A moment hierarchy for spins 1/2 on a truncated cuboctahedron

All 48 sites have spin s = 1/2. H = Σ J Sᵢ·Sⱼ over 72 bonds:
J = 1 on the path 1–2–…–48, 1–8, 1–10, 2–43, 3–44, 4–7, 5–24, 6–21, 9–14, 11–38, 12–37, 13–16, 15–20, 17–32, 18–31, 19–22, 23–26, 25–46, 27–30, 28–47, 29–34, 33–36, 35–40, 39–42, 41–48, 45–48
It has 2.8×10¹⁴ states and 48 site symmetries. Enclose its ground-state energy E₀.

Bounds are rounded outwards (lower ones down, upper ones up). Gaps and percentages come from the printed bounds.

Luttinger–Tisza. The matrix J has det(x − J) = x⁴(x + 3)(x + 2)²(x + 1)⁴(x − 1)⁴(x − 2)²(x − 3)(x² + 2x − 2)³(x² − 2x − 2)³(x³ − x² − 4x + 2)³(x³ + x² − 4x − 2)³. Its lowest eigenvalue is −3, so J + μ ⪰ 0 for μ = 3. Then H + ½Σ μSᵢ² is a sum of squares, and E₀ ≥ −½Σ μ s(s+1) = −½(48×3×0.75) ≥ −54.000. With s² instead, unentangled states have ⟨H⟩ ≥ −18.000.

Or split H into solvable pieces and their symmetry images, and add up the minima. S(A) sums the spins on the sites A:
  0.5 S₁·S(2,8,10) ≥ −0.5×(1/2)×(3/2 + 1) = −0.625 [48 images]
Pairs in several pieces get their full J: 2×0.5 = 1 on 1–2, 1–8, 1–10 (and pairs equivalent by symmetry). So E₀ ≥ −48×0.625 = −30. Luttinger–Tisza's optimum would make 0.5 S₁·S(2,8,10) ≈ −1.12, below its minimum.

Singlets on 1–8, 2–43, 3–44, 4–7, 5–24, 6–21, 9–14, 10–11, 12–37, 13–16, 15–20, 17–32, 18–31, 19–22, 23–26, 25–46, 27–30, 28–47, 29–34, 33–36, 35–40, 38–39, 41–42, 45–48 give E₀ ≤ −24×0.75 = −18.

Matrix-product states of spin 0 keeping 10, 30, 100 and 300 multiplets (71 s) certify E₀ ≤ −25.805, −26.484, −26.753 and −26.809. From below, minimize ⟨H⟩ over moments that obey ⟨O†O⟩ ≥ 0 for O in a growing span of operators, and two commutator conditions that any ground state meets. Quadratics are Sᵢ·Sⱼ, Sᵢ×Sⱼ and the symmetric traceless tensors SᵢᵃSⱼᵇ. Gaps are relative to the best trial energy, −26.809:
  the identity and the 48 spins, which is Luttinger–Tisza with the best μ (33 moments, <0.1 s): E₀ ≥ −54.000, gap 101%
  + quadratics on the 72 bonds (237 moments, 0.2 s): E₀ ≥ −28.358, gap 5.8%
  + quadratics on 192 pairs within distance 2 (1175 moments, 5 s): E₀ ≥ −28.111, gap 4.9%
  + ⟨[H, Sᵢ·Sⱼ×Sₖ]⟩ = 0 on connected sites (1175 moments, 3 s): E₀ ≥ −28.109, gap 4.8%
  + ⟨[O†, [H, O]]⟩ ≥ 0 on bonds (1175 moments, 4 s): E₀ ≥ −27.786, gap 3.6%
  + Sᵢ(Sⱼ·Sₖ) and Sᵢ·Sⱼ×Sₖ on connected sites (4458 moments, 63 s): E₀ ≥ −27.171, gap 1.4%
So −0.5661 ≤ E₀/48 ≤ −0.5585. Entanglement gains at least −18 + 26.809 = 8.809, and the enclosure's width, 0.362, is 4.1% of that.

The quadratics gain 25.889 in reaching −28.111. That bound barely changes without Sᵢ·Sⱼ, falls to −29.098 (4% of the gain lost) without Sᵢ×Sⱼ and barely changes without the tensors.

Uncertified mean ⟨Sᵢ·Sⱼ⟩ in the last relaxation (trial state in brackets), for 336 of the 1128 pairs:
  distance 1: −0.322 (−0.304) on 24 pairs like 1–2, −0.414 (−0.416) on 24 pairs like 1–8, −0.397 (−0.397) on 24 pairs like 1–10
  distance 2: 0.184 (0.165) on 48 pairs like 1–3, 0.227 (0.222) on 24 pairs like 1–9, 0.173 (0.153) on 48 pairs like 1–11
  distance 3: −0.188 (−0.155) on 24 pairs like 1–4
  distance 4: 0.150 (0.117) on 48 pairs like 1–5
  distance 5: −0.140 (−0.103) on 24 pairs like 1–16
  distance 6: 0.131 (0.084) on 48 pairs like 1–17
The pieces' gap of 12% arises as the trial state's unrounded correlations give 0.5 S₁·S(2,8,10) ≈ −0.56 against −0.625.

With ⟨H⟩ at most the trial energy, quadratics and commutators certify that in any ground state ⟨Sᵢ·Sⱼ⟩, averaged over the 24 pairs like 1–2, is in [−0.458, −0.179], out of [−0.75, 0.25]. Likewise S(S+1) ≤ 25.5, so the total spin is at most 4. As no loop is frustrated, Lieb–Mattis does better, and gives exactly 0.